Order of two Bloch levels at Γ in a face-centred cubic lattice with space group Fd3̄m

A particle in the infinite continuum has H = −∇² + V, with

V = −2 C₁ − 0.8 C₂
C₁ = cos(2x + 2y) − cos(2x − 2y) + cyclic
C₂ = cos(3x + 3y + z) − cos(3x + 3y − z) + cos(3x − 3y + z) + cos(3x − 3y − z) + cyclic

Lengths are in units of a/2π and energies of (2πħ/a)²/2m, for a cube of side a. Reciprocal vectors G = (h, j, l) have integer entries that are all even or all odd, and |G|² = h² + j² + l².

At Bloch vector k = (0, 0, 0), sector A is even under (x, y, z) → (z, y, x), and odd under (x + π/2, z + π/2, −y). Sector B is even under (z, y, x) and (x + π/2, −y, z + π/2), and odd under (−x, y + π/2, z + π/2). Bound their lowest levels, E_A and E_B, and Δ = E_B − E_A. “+ cyclic” adds the two images, under x → y → z → x, of all the terms before it in its sum.

Bounds are rounded outwards (lower ones down, upper ones up), and each term in a sum's upper bound is rounded up. Percentages and bounds on Δ come from the printed numbers.

Term by term V ≥ −(2×6 + 0.8×12) = −21.6, and subdividing the cell proves V ≥ v = −5.56.

Sector A has symmetrized waves of kinetic energy 3, 4, 11, …, of which seven are needed.

function | kinetic energy t | mean square
f₁ = sin(x + y) cos z + cos(x − y) sin z | 3 | 1/2
f₂ = sin(3x + y + z) − sin(3x + y − z) − sin(3x − y + z) − sin(3x − y − z) + cyclic | 11 | 6
f₃ = sin 2x sin 2y sin 2z | 12 | 1/8
f₄ = sin(3x + 3y + z) + sin(3x + 3y − z) − sin(3x − 3y + z) + sin(3x − 3y − z) + cyclic | 19 | 6
f₅ = cos 4x sin 2y + cos 4x sin 2z + cyclic | 20 | 3/2
f₆ = sin 4x cos 2y cos 2z + cyclic | 24 | 3/8
f₇ = cos 4x cos 4y sin 2z + cyclic | 36 | 3/8

C₁f₁ = −(3/2) f₁ + (1/2) f₂ + (1/4) f₄
C₂f₁ = 3 f₃ − f₅ + 2 f₆ + f₇
Vf₁ = 3 f₁ − f₂ − 2.4 f₃ − 0.5 f₄ + 0.8 f₅ − 1.6 f₆ − 0.8 f₇

So f₁ has energy θ = 3 + 3 = 6, and squared couplings (after normalization) w₂ = 1²×12 = 12, w₃ = 2.4²/4 = 1.44, w₄ = 0.5²×12 = 3, w₅ = 0.8²×3 = 1.92, w₆ = 1.6²×(3/4) = 1.92 and w₇ = 0.8²×(3/4) = 0.48. W = V − v is nonnegative with mean 8.56 in f₁, so Cauchy–Schwarz gives W ≥ |Wf₁⟩⟨Wf₁|/⟨f₁, Wf₁⟩ (Aronszajn). This rank-one term lifts the lowest level of −∇² + v from −2.56 to at least E, for any E between that and the next level, −1.56, at which Σ w/(t + v − E) ≤ 8.56²/(E + 2.56) − 8.56. At E = −1.57 the left side is 12/7.01 + 1.44/8.01 + 3/15.01 + 1.92/16.01 + 1.92/20.01 + 0.48/32.01 ≤ 1.712 + 0.180 + 0.200 + 0.120 + 0.096 + 0.015 = 2.323 and the right is at least 65.453, so E_A ≥ −1.57. V averages 3 in f₂, so f₁ + u f₂ has energy (6 − 24 u + 168 u²)/(1 + 12 u²), and u = 0.11 gives E_A ≤ 4.71.

Sector B starts at t = 3, 4, 8, …, of which twelve are needed.

function | t | mean square
g₁ = cos(x + y) cos z + sin(x − y) sin z | 3 | 1/2
g₂ = cos 2x cos 2z | 8 | 1/4
g₃ = sin(x + 3y) sin z + cos(x − 3y) cos z | 11 | 1/2
g₄ = sin 2x cos 2y sin 2z | 12 | 1/8
g₅ = cos(3x + 3y) cos z − sin(3x − 3y) sin z − sin(x + 3y) sin 3z + cos(x − 3y) cos 3z | 19 | 1
g₆ = sin(3x + y) sin 3z + cos(3x − y) cos 3z | 19 | 1/2
g₇ = cos 4x cos 2y + cos 2y cos 4z | 20 | 1/2
g₈ = sin 2x sin 4y + sin 4y sin 2z | 20 | 1/2
g₉ = cos 2x cos 4y cos 2z | 24 | 1/8
g₁₀ = sin 4x sin 4z | 32 | 1/4
g₁₁ = cos 4x sin 4y sin 2z + sin 2x sin 4y cos 4z | 36 | 1/4
g₁₂ = cos 4x cos 2y cos 4z | 36 | 1/8

C₁g₁ = (1/2) g₁ − g₃ + (1/2) g₅ − (1/2) g₆
C₂g₁ = g₂ − g₄ + g₇ + g₈ + 2 g₉ + g₁₀ − g₁₁ + g₁₂
Vg₁ = −g₁ − 0.8 g₂ + 2 g₃ + 0.8 g₄ − g₅ + g₆ − 0.8 g₇ − 0.8 g₈ − 1.6 g₉ − 0.8 g₁₀ + 0.8 g₁₁ − 0.8 g₁₂

Here θ = 3 − 1 = 2, and w₂ = 0.8²/2 = 0.32, w₃ = 2² = 4, w₄ = 0.8²/4 = 0.16, w₅ = 1²×2 = 2, w₆ = 1² = 1, w₇ = 0.8² = 0.64, w₈ = 0.8² = 0.64, w₉ = 1.6²/4 = 0.64, w₁₀ = 0.8²/2 = 0.32, w₁₁ = 0.8²/2 = 0.32 and w₁₂ = 0.8²/4 = 0.16. Now W has mean 4.56, and E = −1.57 lies between −2.56 and −1.56. The sum is 0.32/4.01 + 4/7.01 + 0.16/8.01 + 3/15.01 + 1.28/16.01 + 0.64/20.01 + 0.32/28.01 + 0.48/32.01 ≤ 0.080 + 0.571 + 0.020 + 0.200 + 0.080 + 0.032 + 0.012 + 0.015 = 1.010, against 4.56²/0.99 − 4.56 ≥ 16.443, so E_B ≥ −1.57. V averages 1 in g₃, so g₁ + u g₃ has energy (2 + 4 u + 12 u²)/(1 + u²), and u = −0.19 gives E_B ≤ 1.62.

So far −6.28 ≤ Δ ≤ 3.19, which leaves the order open. Now let P project on a sector's n functions of least kinetic energy, listed above or not. Ritz's upper bound ignores the rest. Schur's lower bound keeps the couplings to them, but lowers V to −5.56 among them. Aronszajn's lowers W = V + 5.56 ≥ 0 to WP(PWP)⁻¹PW, and also bounds the second level, which Temple's inequality needs.

sector | n | Ritz (upper) | Schur | Aronszajn | Temple | (upper − best lower)/splitting | time
A | 1 | 6.00 | −1.57 | −1.57 | no bound | 287% | 4 ms
A | 3 | 4.62 | 2.65 | 3.32 | −5.59 | 49% | 5 ms
A | 7 | 4.034 | 3.940 | 3.952 | 3.145 | 3.1% | 5 ms
A | 17 | 3.9715 | 3.9676 | 3.9677 | 3.8938 | 0.14% | 6 ms
A | 39 | 3.9681418 | 3.9681347 | 3.9681348 | 3.9678268 | 0.00027% | 9 ms
B | 1 | 2.00 | −1.57 | −1.57 | no bound | 135% | 4 ms
B | 3 | 1.95 | 0.72 | 0.97 | −13.76 | 37% | 5 ms
B | 8 | 1.45 | 1.29 | 1.30 | −0.16 | 5.7% | 5 ms
B | 19 | 1.349 | 1.328 | 1.329 | 1.003 | 0.76% | 7 ms
B | 42 | 1.33255 | 1.33226 | 1.33227 | 1.32283 | 0.011% | 11 ms
B | 94 | 1.3322984 | 1.3322972 | 1.3322972 | 1.3322312 | 4.6×10⁻⁵% | 26 ms

Hence −2.6358446 ≤ Δ ≤ −2.6358364, and B is lower. Among all the levels at this k (uncertified), E_A is band 13 and E_B is shared by bands 5 to 7.

First-order perturbation theory gives Δ = −4. Second order gives 6 − 12/8 − 1.44/9 − 3/16 − 1.92/17 − 1.92/21 − 0.48/33 ≈ 3.9336 for A, which is provably too low, by about 1.3% of |Δ|. For B it gives 2 − 0.32/5 − 4/8 − 0.16/9 − 3/16 − 1.28/17 − 0.64/21 − 0.32/29 − 0.48/33 ≈ 1.0994, which is provably too low, by about 8.8% of |Δ|.

Against E_B ≈ 1.3323, at n = 8 the Ritz value, 1.4472, is 0.1149 too high and the Schur bound, 1.2900, is 0.0423 too low. The omitted part of the state has mean kinetic energy 23 and mean potential −0.1 (uncertified), where the bound assumes −5.56. Giving every omitted function the least of their kinetic energies, 20, makes the Schur bound 1.2430, which multiplies its error by 2.1. Using the floor −21.6 instead makes the Schur bound −2.6396, which multiplies its error by 94.